Sturmian bounds for H₁₁¹⁰⁺ as a centred pentagonal prism

Nucleus 1 (charge 1) is at (0,0,0); nuclei 2–6 (charge 1) are at height z = 2.4, 2.55 from the z axis, at azimuths 0°, 72°, …, 288°; nuclei 7–11 (charge 1) are at height z = −2.4, 2.55 from the z axis, at azimuths 0°, 72°, …, 288°. They are held fixed. An electron in ℝ³, at distances r₁, …, r₁₁ from them, has H = −½Δ − 1/r₁ − … − 1/r₁₁ in atomic units. We enclose its ground energy E.

Bounds are rounded outwards (lower ones down, upper ones up), and the ratios Mv/v up for E's lower bound and down for its upper one. Gaps and percentages of −E come from the printed bounds.

The point group D₅h makes the sites within {2–11} equivalent. The table gives the distances Rᵢⱼ, the potential of the other charges Zⱼ, and ⟨H⟩ (rounded up) in each nucleus's own 1s orbital. Distances, overlaps and matrices are shown rounded, but used unrounded.
site | to 1 | to 2–11 | Σ Zⱼ/Rᵢⱼ | 1s energy
1 | – | 3.50 (×10) | 2.86 | −3.34
2 | 3.50 | 2.998 (×2), 4.8, 4.85 (×2), 5.66 (×2), 6.82 (×2) | 2.22 | −2.71
Site 1 gives E ≤ −3.34, and merging all 11 units of charge gives E ≥ −60.5.

In the inner product of −½Δ + k²/2, k/rᵢ = Σₙ Pᵢₙ/n, where Pᵢₙ projects on the n² Sturmians of shell n about site i (hydrogen orbitals, all with exponent k). So H ≥ −k²/2 exactly when K = Σ ZᵢPᵢₙ/n is at most k (Birman–Schwinger). Past shell N, replacing 1/n by 1/(N+1) raises K and gives a lower bound on E, while replacing it by 0 gives an upper bound. As Σₙ Pᵢₙ = 1, either leaves a finite matrix.

For N = 1, K ≤ 5.5 + ½Σ ZᵢPᵢ₁, and that sum's nonzero eigenvalues are those of Mᵢⱼ = S(Rᵢⱼ)Zⱼ, with the overlap S(R) = (1+kR)e^(−kR). For a positive v, the top one lies between the least and greatest (Mv)ᵢ/vᵢ (Collatz–Wielandt). At k = 6.1, S(2.998) = 2.2×10⁻⁷ and the rest are under 0.0005. With v = 1 the greatest ratio is 1.001. So K ≤ 5.5 + 1.001/2 ≤ 6.1, and E ≥ −18.605.
For the upper bound, K ≥ Σ ZᵢPᵢ₁. At k = 1.3, S(2.998) = 0.099, S(3.50) = 0.059, S(4.8) = 0.014, S(4.85) = 0.013, S(5.66) = 0.0053 and S(6.82) = 0.0014. Here are M, with its columns summed over equivalent sites, and a v:
M | 1 | 2–11 | v | Mv/v
1 | 1 | 0.585 | 1 | 1.585
2 | 0.059 | 1.253 | 1 | 1.311
So K reaches 1.311 ≥ 1.3, and E ≤ −0.845.

More shells, with k tuned, give these bounds in interval arithmetic. Only functions invariant under D₅h are needed, as the ground state is positive.
N | functions | tail 11/(N+1) | lower | upper | gap/(−E) | time
1 | 2 | 11/2 | −18.1 | −0.8 | 515% | 60 ms
2 | 6 | 11/3 | −9.39 | −1.25 | 242% | 50 ms
3 | 14 | 11/4 | −6.13 | −1.73 | 131% | 60 ms
4 | 26 | 11/5 | −4.53 | −2.20 | 69% | 40 ms
6 | 69 | 11/7 | −3.48 | −3.02 | 14% | 50 ms
8 | 144 | 11/9 | −3.390 | −3.327 | 1.9% | 90 ms
12 | 424 | 11/13 | −3.370 | −3.355 | 0.45% | 0.6 s
16 | 937 | 11/17 | −3.3662 | −3.3602 | 0.18% | 2.8 s
20 | 1753 | 11/21 | −3.3651 | −3.3619 | 0.095% | 9.2 s
From N = 12 to 20 the gap falls like N^−3.0. The upper bound passes site 1's −3.34 by N = 12. An uncertified Ritz calculation in 473 Gaussians gives −3.3638.

A cut only misprices the weight beyond it. Here, uncertified, are the N = 20 trial state's weights ⟨Pᵢₙ⟩ in percent, the Gaussians' ⟨1/rᵢ⟩ = −∂E/∂Zᵢ, and the same derivative of the N = 2 lower bound.
site | n=1 | 2 | 3 | 4 | 5 | 6 | 7 | 8 | n>8 | ⟨1/rᵢ⟩ | at N=2
1 | 41.3 | 34.2 | 15.5 | 6.0 | 2.1 | 0.5 | 0.1 | 0.1 | 0.2 | 0.982 | 1.55
2 | 0.4 | 1.4 | 5.0 | 13.8 | 25.3 | 28.3 | 16.9 | 4.8 | 4.1 | 0.288 | 1.72
So ⟨−½Δ⟩ ≈ −3.364 + 0.982 + 10×0.288 ≈ 0.50. Cutting only some sites from 12 shells to 2 drops the lower bound from −3.370 to −9.389 for {2–11} (179% of −E) and −3.392 for {1} (0.65%).

Multiplying every length by t, at N = 12, with the nuclear repulsion U ≥ 12.52/t:
t | E | gap/(−E) | E + U at least
0.25 | [−10.8856, −10.8814] | 0.039% | 39.1
0.5 | [−6.1102, −6.1045] | 0.093% | 18.9
0.75 | [−4.3096, −4.3010] | 0.20% | 12.3
1 | [−3.370, −3.355] | 0.45% | 9.15
1.25 | [−2.801, −2.775] | 0.94% | 7.21
1.5 | [−2.425, −2.383] | 1.8% | 5.92
2 | [−1.976, −1.883] | 4.9% | 4.28